Free energy of a spin-3/2 Heisenberg cluster of six sites

Quantum spins a, b, c, d, e, f of size 3/2 have H = ΣJ S·S′ = a·b + a·c + a·d + a·f + 2 (b·c + b·d + c·d + e·f). With ħ and Boltzmann's constant 1, bound F = −T ln Z at T = 5.

Bounds are rounded outwards (lower ones down, upper ones up), and the gaps between them come from the printed numbers.

There are 4⁶ = 4096 states. With X = S(S + 1) = 15/4, the means mₙ of Hⁿ over them are m₁ = 0, m₂ = ΣJ²XX′/3 = (4×(15/4)² + 4×4×(15/4)²)/3 = 375/4 and, with four triangles, abc, abd, acd and bcd, m₃ = (2/3)ΣΠ(JX) − ΣJ³XX′/6 = (2/3)(3×3375/32 + 3375/8) − (2025/4)/6 = 6525/16. Exact integer traces give the next ones as 784905/32, 8604225/32, 1268814975/128, 42670983915/256.

Adding angular momenta, a·(b + c + d + f) ≥ −21/2, 2 (b·c + b·d + c·d) ≥ −21/2 and 2 e·f ≥ −15/2, so H ≥ −57/2. Parallel spins give the ceiling 27.

Z/4096 is the mean over the spectrum of φ(x) = exp(−(1/5)x), whose derivatives alternate in sign. A Gauss, Radau or Lobatto rule replaces the spectrum by a few weighted nodes with the same first K moments. It fixes none, one or both of those two ends as nodes, and the others are the roots of an orthogonal polynomial. By Hermite's remainder it overestimates Z if it has a node at −57/2, and otherwise underestimates it.
K = 2: Radau gives (125/1208) φ(−57/2) + 0.8965 φ(125/38) ≈ 30.93 + 0.46, so F ≥ −58.822.
   Radau gives (972/1097) φ(−125/36) + (125/1097) φ(27) ≈ 1.774 + 0.001, so F ≤ −44.457.
K = 3: Lobatto gives 0.046747 φ(−57/2) + 0.8775 φ(−0.8116) + 0.07572 φ(27) ≈ 13.971 + 1.032 + 0.0003, so F ≥ −55.131.
   Gauss, from the roots of 20x² − 87x − 1875, gives 0.60959 φ(−7.7487) + 0.3904 φ(12.10) ≈ 2.871 + 0.035, so F ≤ −46.922.
K = 4: Radau, from the roots of 449320x² − 4218772x − 34675625, gives 0.016532 φ(−57/2) + 0.69985 φ(−5.266) + 0.28362 φ(14.66) ≈ 4.941 + 2.006 + 0.015, so F ≥ −51.292.
   Radau, from the roots of 276160x² + 943764x − 18441875, gives 0.441252 φ(−10.0573) + 0.5230 φ(6.640) + 0.03575 φ(27) ≈ 3.2980 + 0.1386 + 0.0002, so F ≤ −47.761.
K = 5: Lobatto, from the roots of x² − 0.9941x − 70.36, gives 0.007414 φ(−57/2) + 0.5432 φ(−7.906) + 0.4214 φ(8.900) + 0.02798 φ(27) ≈ 2.216 + 2.640 + 0.071 + 0.0001, so F ≥ −49.563.
   Gauss, from the roots of x³ − 8.8757x² − 223.03x + 424.29, gives 0.29081 φ(−12.219) + 0.5790 φ(1.800) + 0.1302 φ(19.29) ≈ 3.349 + 0.404 + 0.003, so F ≤ −48.205.
K = 6: Radau, from the roots of x³ − 14.58x² − 169.5x + 864.4, gives 0.0032266 φ(−57/2) + 0.390466 φ(−10.2344) + 0.5092 φ(4.072) + 0.09714 φ(20.74) ≈ 0.9643 + 3.0237 + 0.2255 + 0.0015, so F ≥ −48.783.
   Radau, from the roots of x³ + 1.97559x² − 185.942x − 300.361, gives 0.194189 φ(−13.8415) + 0.5582 φ(−1.610) + 0.2291 φ(13.48) + 0.01852 φ(27) ≈ 3.0937 + 0.7703 + 0.0155 + 0.0001, so F ≤ −48.367.

Twenty traces took 14 s. Gaps are relative to −T ln 4096 − F, which is 6.86 at the last row's midpoint, and some odd K are skipped.
K | F ≥ | F ≤ | gap
6 | −48.783 | −48.367 | 6.1%
7 | −48.532 | −48.421 | 1.6%
8 | −48.468 | −48.439 | 0.42%
9 | −48.4498 | −48.4435 | 0.092%
10 | −48.4461 | −48.4447 | 0.020%
12 | −48.445074 | −48.445029 | 0.00066%
14 | −48.4450417 | −48.4450404 | 1.9×10⁻⁵%
For the lower bound at K = 6, the bond-by-bond floor −45 gives −49.899, and the floor −20.85 from a certified diagonalization gives −48.570.

The susceptibility has χT = tr M²e^(−H/T)/Z, with M = ΣSᶻ. The same rules bound that trace, on the spectrum weighted by M², and it is divided by the opposite bound on Z. The mean of M² over all states is ΣX/3 = 15/2, that of M²H is (2/9)ΣJXX′ = 75/2, and higher powers of H give 7375/8, 437415/32, 20890625/64, 860709285/128. With K = 12:
T | F ≥ | F ≤ | χT ≥ | χT ≤
20 | −168.525 | −168.524 | 5.888 | 5.889
10 | −87.180 | −87.179 | 4.726 | 4.727
5 | −48.446 | −48.445 | 3.256 | 3.257
5/2 | −31.35 | −31.32 | 1.88 | 1.94
5/4 | −26.23 | −24.45 | 0.23 | 8.64